Stability against breakup of charges (−1, +3, −1, −1, −1) of masses (3, 2, 1, 1, 1) in a plane

Five point charges move in a continuous plane, with H = Σ pᵢ²/2mᵢ + Σᵢ<ⱼ qᵢqⱼ/rᵢⱼ and ħ = 1. Particles 1 to 5 have charges −1, +3, −1, −1, −1 and masses 3, 2, 1, 1, 1. E is the bottom of the spectrum, at zero total momentum. No exclusion principle is imposed, as if identical particles were bosons or all had different internal states. Labels such as 12 name groups of particles. Is there a bound state, and by how much?

All bounds are rounded outwards (lower ones down, upper ones up), with T and the required −V rounded up. Percentages come from the printed numbers and, except the first trial function's, are rounded down.

By the HVZ theorem the continuum starts at the lowest breakup into two fragments. A trial energy proves binding only against lower bounds on those. A fragment with no attraction counts as 0, and a pair with attraction −g/r and ν = 1/mᵢ + 1/mⱼ has −2g²/ν. Triples are bounded below by a verified local energy (Barta) or by their pairs, and quadruples by a splitting into triples. Upper bounds come from Gaussians or from their own breakups. Rounded outwards:
12: g = 3, ν = 5/6, energy −21.6
23, 24, 25: g = 3, ν = 1.5, energy −12
123, 124, 125: [−28.804, −28.683], at least 32% below its pair 12
234, 235, 245: [−19.884, −19.822], at least 65% below its pair 23
1234, 1235, 1245: [−32.985, −32.229]
2345: [−24.682, −24.084]

The breakups, up to symmetry, are:
fragments | their charges | energy
1234 + 5 | 0, −1 | [−32.985, −32.229]
123 + 45 | +1, −2 | [−28.804, −28.683]
2345 + 1 | 0, −1 | [−24.682, −24.084]
345 + 12 | −3, +2 | −21.6
234 + 15 | +1, −2 | [−19.884, −19.822]
134 + 25 | −3, +2 | −12
1345 + 2 | −4, +3 | 0
The lowest is 1234 + 5.

A first trial function is exp(−Σ aᵢⱼrᵢⱼ²), with a₁₂ = 20, a₂₃ = a₂₄ = a₂₅ = 1.3 and the rest zero. Its kinetic energy is Σaν ≈ (20 × 5/6 + 3 × 1.3 × 1.5) ≈ 22.5. Each ⟨1/r⟩ is √(2π/Ω), where Ω is the pair's resistance in a network of conductances aᵢⱼ: Ω₁₂ = 0.05000, Ω₁₃ = Ω₁₄ = Ω₁₅ = 0.8192, Ω₂₃ = Ω₂₄ = Ω₂₅ = 0.7692, Ω₃₄ = Ω₃₅ = Ω₄₅ = 1.538. The potential energy is −3 × 11.21 + 3 × 2.769 − 9 × 2.858 + 3 × 2.021 ≈ −45.0. The total, about −22.5, is 32% short of −32.985.

Sums of such Gaussians, symmetrized and with every aᵢⱼ locally optimized as a random search adds terms, under a growing cap on their widths, give in ball arithmetic the upper bounds U. Margins are relative, and rounded down.
Gaussians | U | margin below −32.985 | below −32.229 (no proof) | seconds
1 | −25.6 | −22.4% | −20.6% | 0.02
4 | −31.9 | −3.29% | −1.03% | 0.1
12 | −32.9 | −0.258% | 2.08% | 0.6
35 | −33.191 | 0.624% | 2.98% | 2.1
100 | −33.225 | 0.727% | 3.09% | 6.9
300 | −33.230 | 0.742% | 3.10% | 38

U first passes −32.985 with 35 Gaussians. The system is bound, by at least 0.245. A separate splitting of H into triples gives E ≥ −35.51, so the binding energy is at most 3.29.

In the last trial state (⟨1/r⟩ is rounded so as to raise the energy, and ⟨r⟩ is uncertified):
pairs | qᵢqⱼ | ⟨1/r⟩ | ⟨r⟩ | ⟨r⟩ of the pair alone
12 | −3 | 13.668 | 0.150 | 0.139
13, 14, 15 | +1 | 3.9852 | 0.499 | –
23, 24, 25 | −3 | 4.9630 | 0.480 | 0.250
34, 35, 45 | +1 | 2.4185 | 0.732 | –
Its potential energy is thus V ≤ −66.459, and its kinetic energy is found to be T ≤ 24.262/m₁ + 29.905/m₂ + 3.3971/m₃ + 3.3971/m₄ + 3.3971/m₅. For other masses the same state, best dilated, gives E ≤ −V²/(4T). That proves binding if it's below each breakup whose fragments don't have opposite charges, since a 1/r tail binds any that do. For a fragment of three or more, lighter particles keep the lower bound, and ones f times as heavy at worst multiply it by f. For example:
change | T | E ≤ | those breakups ≥ | verdict
m₁ × 0.97 | 33.482 | −32.97 | −32.99 (1234 + 5) | undecided
m₁ × 1.03 | 32.996 | −33.46 | −33.98 (1234 + 5) | undecided
m₂ × 0.97 | 33.694 | −32.77 | −32.99 (1234 + 5) | undecided
m₂ × 1.03 | 32.796 | −33.66 | −33.98 (1234 + 5) | undecided
m₃ × 0.97 | 33.337 | −33.12 | −32.99 (1234 + 5) | bound
m₃ × 1.03 | 33.133 | −33.32 | −33.98 (1234 + 5) | undecided
m₃, m₄ and m₅ × 0.97 | 33.547 | −32.91 | −32.99 (1234 + 5) | undecided
m₃, m₄ and m₅ × 1.03 | 32.935 | −33.52 | −33.98 (1234 + 5) | undecided
At the original masses it's enough that −V ≥ 66.217 > √(4 × 33.232 × 32.985). The repulsions add up to at most 19.22 and can only raise thresholds, so they could all be 1.2% stronger.